Delsarte–Yudin bounds for 131 particles on the sphere S⁴ with the image-screened repulsion 1/r − 1/√(r² + 0.16)

N = 131 classical particles lie on the unit sphere in ℝ⁵, and r is the chord between two. The energy E sums 1/r − 1/√(r² + 0.16) over all 8515 pairs, and E₀ is its minimum.

Bounds are rounded outwards (lower ones down, upper ones up). Gaps come from the printed bounds.

Write 1/r − 1/√(r² + 0.16) as f(t), with t = x·y = 1 − r²/2. The zonal polynomials of S⁴ are P₁ = t, P₂ = (5t² − 1)/4, P₃ = (7t³ − 3t)/4, P₄ = (21t⁴ − 14t² + 1)/8, P₅ = (33t⁵ − 30t³ + 5t)/8, P₆ = (429t⁶ − 495t⁴ + 135t² − 5)/64, P₇ = (715t⁷ − 1001t⁵ + 385t³ − 35t)/64, … By the addition theorem, each structure factor S_k = 1 + (2/131) Σ_pairs P_k(t) is a sum of squares. For h = Σ c_k P_k,
E = 8580.5 c₀ − 65.5 h(1) + Σ_pairs (f − h) + 65.5 Σ_(k≥1) c_k S_k,
so E₀ ≥ 8580.5 c₀ − 65.5 h(1) if h ≤ f and c₁, c₂, … ≥ 0.

Where should h touch f? The uniform moments are ⟨t^j⟩ = 0, 1/5, 0, 3/35, 0, 1/21, 0, 1/33, 0, … If S₁ to S_m vanished, a particle's 130 partners would have Σ t^j = 131⟨t^j⟩ − 1 = −1, 126/5, −1, 358/35, −1, 110/21, −1, 98/33, −1, … up to j = m. Rule m, the Gauss or Radau quadrature for these sums, puts w partners at each root t of a polynomial. As f's derivatives are nonnegative, its Hermite interpolant there is an h ≤ f. Each has c_k ≥ 0, and proves E₀ ≥ 65.5 Σ w f. The last column is the rule's own 1 + Σ w P_(m+1)(t), which no real configuration can make negative. All entries are calculated from the unrounded t and w.
m | polynomial | t (w) | f(t) | lower bound | S_(m+1)
1 | 130t + 1 | −0.008 (130) | 0.02640 | 224 | −31
2 | (t + 1)(645t − 121) | −1 (21.38), 0.188 (108.62) | 0.009710, 0.03599 | 269.6 | −34
3 | 625t² + 20t − 121 | −0.456 (63.77), 0.424 (66.23) | 0.01546, 0.05870 | 319.2 | −14
4 | (t + 1)(847t² − 202t − 121) | −1 (6.27), −0.277 (73.83), 0.516 (49.9) | 0.009710, 0.01872, 0.07475 | 338.8 | −15
5 | 777t³ + 70t² − 313t − 10 | −0.666 (28.8), −0.032 (67.73), 0.608 (33.46) | 0.01270, 0.02551, 0.1000 | 356.4 | −7.0
6 | (t + 1)(2121t³ − 427t² − 707t + 61) | −1 (2.38), −0.530 (39.75), 0.084 (61.1), 0.648 (26.76) | 0.009710, 0.01438, 0.03028, 0.1158 | 363.13 | −6.4
7 | 1701t⁴ + 420t³ − 994t² − 140t + 61 | −0.784 (13.2), −0.340 (44.91), 0.198 (50.34), 0.678 (21.55) | 0.01149, 0.01746, 0.03669, 0.1311 | 367.30 | −2.1
8 | (t + 1)(2013t⁴ + 108t³ − 1098t² − 36t + 61) | −1 (0.86), −0.705 (18.29), −0.268 (44.46), 0.234 (46.12), 0.686 (20.27) | 0.009710, 0.01227, 0.01891, 0.03913, 0.1352 | 368.08 | 1.1
At m = 9, 858t⁵ + 1155t⁴ − 360t³ − 630t² − 10t + 35 has a root outside (−1, 1). Rule 8 has S₁₀ = 7.7, S₁₁ = −0.98, S₁₂ = −2.2, S₁₃ = 0.63, S₁₄ = 2.3.

For an explicit h of degree 6, round the nodes to −1, −0.5, −0.5, 0.1, 0.1, 0.6, 0.6 (doubled where h is tangent). Calculated unrounded and shown to 6 decimals, f's divided differences are
order 0: 0.00971, 0.014806, 0.014806, 0.03107, 0.03107, 0.097413, 0.097413
order 1: 0.010193, 0.01443, 0.027107, 0.049655, 0.132686, 0.334396
order 2: 0.008473, 0.021128, 0.037581, 0.166062, 0.40342
order 3: 0.011504, 0.027422, 0.116801, 0.474717
order 4: 0.01447, 0.081253, 0.325378
order 5: 0.041739, 0.221932
order 6: 0.11262
h = 0.00971 + 0.010193(t + 1) + 0.008473(t + 1)(t + 0.5) + 0.011504(t + 1)(t + 0.5)² + 0.01447(t + 1)(t + 0.5)²(t − 0.1) + 0.041739(t + 1)(t + 0.5)²(t − 0.1)² + 0.11262(t + 1)(t + 0.5)²(t − 0.1)²(t − 0.6)
= 0.026589 + 0.040342t + 0.041936t² + 0.019034t³ + 0.064825t⁴ + 0.176884t⁵ + 0.11262t⁶
= 0.045896 + 0.090615 P₁ + 0.109075 P₂ + 0.102764 P₃ + 0.074199 P₄ + 0.042881 P₅ + 0.016801 P₆.
Here f − h = (t + 1)(t + 0.5)²(t − 0.1)²(t − 0.6)² f⁽⁷⁾(ξ)/5040 ≥ 0, h(1) = 0.48223 and E₀ ≥ 362.2.

Rule 8 violates S₁₁ ≥ 0. Linear programs go further, with h ≤ f proved in interval arithmetic.
degree | k > 8 held at S_k ≈ 0 | nearest shells t (w) with w ≥ 0.01, uncertified | lower bound | next S_k ≤ −0.002 (k ≤ 26) | seconds
11 | 11 | −0.263 (44.14), 0.235 (45.85), 0.686 (20.22) | 368.11 | S₁₂ = −3.1 | 0.1
12 | 11, 12 | −0.164 (30.92), 0.253 (42.57), 0.688 (19.84) | 368.26 | S₁₃ = −1.7 | 0.1
13 | 11, 12, 13 | −0.068 (23.65), 0.268 (38.98), 0.689 (19.58) | 368.34 | S₁₄ = −0.91 | 0.2
14 | 11, 12, 13, 14 | −0.019 (21.94), 0.276 (36.75), 0.69 (19.47) | 368.37 | S₁₇ = −0.0023 | 0.1
26 | 11, 12, 13, 14, 21 | −0.014 (21.53), 0.277 (36.56), 0.69 (19.46) | 368.37 | – | 0.2

The best of 633 numerical descents has, numerically, 131 inequivalent sites, with t from −0.991 to 0.774. Its verified energy gives 368.37 ≤ E₀ ≤ 369.49. Random positions average 461.99, so the correlation energy (the amount that the upper bound saves) is 92.50. Relative to the correlation energy, the gap is 157% at degree 1, 108% at 2, 54% at 3, 33% at 4, 14% at 5, 6.9% at 6, 2.4% at 7, 1.5% at 8, 1.5% at 11, 1.3% at 12, 1.2% at 13, 1.2% at 14 and 1.2% at 26.

Of the remaining gap of 1.12, Σ (f − h) supplies 54.8% (all shares are uncertified, and from unrounded values). Here the trial's pairs are assigned to the relaxed optimum's nearest shell in t:
r | partners, relaxed | partners, trial | share of gap
0.788 | 19.5 | 20.12 | 46.5%
1.203 | 36.6 | 35.8 | 7.3%
1.424 | 21.5 | 22.96 | 0.4%
1.623 | 26.4 | 17.36 | under 0.1%
1.664 | 8.99 | 18.17 | 0.1%
1.838 | 13.0 | 9.6 | 0.1%
1.916 | 3.59 | 5.59 | 0.2%
1.999 | 0.45 | 0.4 | 0.2%
The S_k supply 45.2%, with 15.1% from those that the next table leaves out. Forbidding P_k at degree 26 adds the last column to the relative gap. A 0 means zero within the solvers' tolerance.
k | c_k | relaxed S_k | trial S_k | share of gap | loss
1 | 0.0994 | 0 | 1.6×10⁻⁶ | under 0.1% | 261%
2 | 0.131 | 0 | 0.00015 | 0.1% | 138%
6 | 0.0512 | 0 | 0.015 | 4.6% | 12%
7 | 0.0234 | 0 | 0.048 | 6.7% | 4.5%
8 | 0.00647 | 0 | 0.31 | 12.0% | 0.36%
9 | 0 | 2.3 | 3.0 | 0% | 0
10 | 0 | 4.7 | 2.5 | 0% | 0
11 | 0.00177 | 0 | 0.64 | 6.7% | 0.10%

No slack term can exceed the gap, so a ground state has every r ≥ 0.26 (by interval bounds on the last f − h; the trial's least is 0.672) and S₁ ≤ 1.12/(65.5c₁) ≤ 0.18, or |Σx| ≤ 4.9.